Weighted clusters for the transverse-field Ising antiferromagnet on the anisotropic J₁–J₂ square lattice, J = (1, 0.8, 0.3), h = 1.5

Spins 1/2 with Pauli matrices X, Y, Z sit on the infinite anisotropic J₁–J₂ square lattice (chains coupled by rungs and diagonals). Its 2D cell has one site (A), and A(1,0) is A shifted by (1,0) cells. Each cell's four bonds form three symmetry classes:
class 1, J₁ = 1: A–A(1,0) (making chains)
class 2, J₂ = 0.8: A–A(0,1) (making chains)
class 3, J₃ = 0.3: A–A(1,1), A–A(1,−1) (second neighbours, making separate nets)
H = Σ J ZᵢZⱼ − h Σ Xᵢ counts each bond once, with h = 1.5. Bound the ground-state energy per site, e.

Bounds are rounded outwards (lower ones down, upper ones up), and a tiny safety margin can shift even round values. Gaps and percentages come from the printed numbers.

Let z₁, z₂, z₃ be the means of ⟨ZZ⟩ over each class and x that of ⟨X⟩ over the sites. Then e = z₁ + 0.8 z₂ + 0.6 z₃ − 1.5 x. A site's X term anticommutes with its half of its bonds, of norm 2.4. Their squares add, so e ≥ −√(1.5² + 2.4²) ≥ −2.8302.

Any state bounds e from above. These repeat a unit along the given cell vectors, perhaps with commuting or disjoint gates on top, so that interval arithmetic can evaluate them on the infinite lattice.
optimized unit | repeated by | e ≤
two unentangled spins | (1,1) (1,−1) | −1.6687
two spins with 8 commuting gates exp(−iθSᶻSᶻ), one a bond, in local axes | (1,1) (1,−1) | −1.7161
one 16-site cluster | (4,0) (0,4) | −1.7052
one 16-site cluster joined by three 4-site gates | (4,0) (0,4) | −1.7260

For Anderson's cluster bound, spread one cell's total couplings, 1 for z₁, 0.8 for z₂, 0.6 for z₃ and −1.5 for x, over the matching terms in a cluster, to make an operator W. Averaged over its symmetry copies, ⟨W⟩ = e in the ground state, so e ≥ λ for its lowest eigenvalue λ. The weights can be tuned, and other terms added with weights that cancel over equivalent places, since neither changes that average. These are six of 50 clusters tried with tuned weights, each the best trade-off of bound and simplicity in its size range, except V, picked as a weaker contrast:
I, a tetrahedron with one of its twelve neighbours: A, A(−1,0), A(0,1), A(−1,1), A(−2,0)
II, a tetrahedron with three of its twelve neighbours: A, A(−1,0), A(0,1), A(−1,1), A(−2,0), A(−2,1), A(−1,−1)
III, a class-1 bond with six of its ten neighbours: A, A(1,0), A(−1,0), A(2,0), A(0,1), A(0,−1), A(1,1), A(1,−1)
IV, A with its eight neighbours and two further sites: A, A(0,1), A(0,−1), A(1,0), A(−1,0), A(2,0), A(−2,0), A(1,1), A(1,−1), A(−1,1), A(−1,−1)
V, a class-3 square with five of its 17 neighbours and two further sites: A, A(1,1), A(2,0), A(1,−1), A(1,0), A(−1,1), A(−1,−1), A(3,1), A(3,−1), A(−2,0), A(4,0)
VI, a tetrahedron with eight of its twelve neighbours: A, A(−1,0), A(0,1), A(−1,1), A(0,−1), A(−1,−1), A(0,2), A(−1,2), A(1,0), A(−2,0), A(1,1), A(−2,1)

The table has certified lower bounds on e, with the number of free weights in brackets. The gap is from a row's best bound to the best trial state's energy, relative to that energy's magnitude, 1.7260.
cluster | sites | bonds by class | equal weights | tuned weights | added pair terms | added three-site terms | gap | seconds
I | 5 | 3+2+3 | −1.8890 | −1.8143 (9) | −1.8094 (19) | −1.8089 (58) | 4.8% | 0.2
II | 7 | 4+4+6 | −1.8720 | −1.7787 (9) | −1.7732 (22) | −1.7721 (90) | 2.7% | 1
III | 8 | 5+4+8 | −1.8763 | −1.7669 (5) | −1.7593 (11) | −1.7586 (41) | 1.9% | 1
IV | 11 | 8+6+12 | −1.8409 | −1.7534 (9) | −1.7493 (31) | −1.7487 (187) | 1.3% | 47
V | 11 | 2+2+12 | −2.5857 | −1.8531 (6) | −1.8231 (25) | −1.8203 (126) | 5.5% | 46
VI | 12 | 8+8+14 | −1.8278 | −1.7498 (9) | −1.7471 (29) | not run | 1.2% | 8
On VI, tuned weights close 77% of the gap from −1.8278 and added pair terms 2.7%. The 8 sites of III beat the 11 of V by 0.0617.

Number the sites of VI from 1 to 12. Each row's terms share its weight evenly.
for | terms | equal weight | mean in a ground state of that W | tuned weight
z₁ | 1–2, 3–4 | 0.25 | −0.515 | 0.5
z₁ | 1–9, 2–10, 3–11, 4–12 | 0.5 | −0.441 | 0.48
z₁ | 5–6, 7–8 | 0.25 | −0.443 | 0.02
z₂ | 1–3, 2–4 | 0.2 | −0.421 | 0.4
z₂ | 1–5, 2–6, 3–7, 4–8 | 0.4 | −0.282 | 0.36
z₂ | 9–11, 10–12 | 0.2 | −0.386 | 0.04
z₃ | 1–4, 2–3 | 3/35 | 0.327 | 0.16
z₃ | 1–6, 2–5, 3–8, 4–7 | 6/35 | 0.191 | 0.18
z₃ | 1–11, 2–12, 3–9, 4–10 | 6/35 | 0.270 | 0.18
z₃ | 5–9, 6–10, 7–11, 8–12 | 6/35 | 0.049 | 0.08
x | 1, 2, 3, 4 | −0.5 | 0.717 | −1.39
x | 5, 6, 7, 8 | −0.5 | 0.864 | −0.03
x | 9, 10, 11, 12 | −0.5 | 0.837 | −0.08
Equal weights let x be 0.717 on site 1 but 0.864 on the equivalent site 5. Tuning gives these two terms the weights −0.35 and −0.0075, and both means become 0.818 in a mixture of the tuned W's lowest states. With these rounded weights, interval Cholesky factorization proves W ≥ −1.7505, so e ≥ −1.7505. The table's −1.7498 comes from a separate certificate, with the weights tuned to seven decimals.

That optimum still tells apart operators that the lattice makes equivalent. Added terms equalize the set below, the best of up to four tried, using two of the 20 further free weights.
added terms | mean beforehand | weight
Y₁Y₂, Y₃Y₄ | 0.228 | 0.161
Y₁Y₉, Y₃Y₁₁, Y₂Y₁₀, Y₄Y₁₂ | 0.218 | −0.164
Y₅Y₆, Y₇Y₈ | 0.252 | 0.003
The 13 earlier weights are now 0.747, 0.22, 0.033, 0.401, 0.389, 0.01, 0.229, 0.247, 0.075, 0.049, −1.46, −0.034, −0.006. With this rounding, W ≥ −1.7488, so e ≥ −1.7488, a gain of 0.0017. The table's −1.7471 comes from a separate certificate, with all 29 free weights tuned to seven decimals.

The best lower bound is the table's entry for VI with added pair terms, whose certificate isn't printed. So −1.7471 ≤ e ≤ −1.7260, which is 0.0573 to 0.0784 below the unentangled state's −1.6687. Diagonalizing 16 sites with periods (4,0) (0,4) gives an uncertified −1.7454.
uncertified mean | optimum of cluster VI | best trial state | difference × coefficient in e
z₁ | −0.4060 | −0.3972 | 0.0088
z₂ | −0.3077 | −0.3464 | −0.0310
z₃ | 0.2095 | 0.2515 | 0.0252
x | 0.8138 | 0.8018 | 0.0180
The last column adds up to 0.0210, which differs from cluster VI's gap of 0.0211 owing to rounding.

Retuning cluster IV, without added terms, at other values of h gives these bounds, beside its uncertified means:
h | e ≥ | z₁ | z₂ | z₃ | x
0 | −1.2001 | −1.00 | −1.00 | 1.00 | 0.00
0.5 | −1.2528 | −0.95 | −0.95 | 0.95 | 0.21
1 | −1.4217 | −0.78 | −0.77 | 0.75 | 0.48
2 | −2.1928 | −0.23 | −0.19 | 0.02 | 0.91
2.5 | −2.6584 | −0.18 | −0.14 | −0.01 | 0.94
3.5 | −3.6175 | −0.13 | −0.10 | −0.02 | 0.97
Used as a trial state at another h, the original ground state has energy e + (−x)(h − 1.5), which can't be below that row's bound. Since e ≤ −1.7260, h = 2.5 gives x ≤ (−2.6584 + 1.7260)/(−1) ≤ 0.933 and h = 1 gives x ≥ (−1.4217 + 1.7260)/0.5 ≥ 0.608.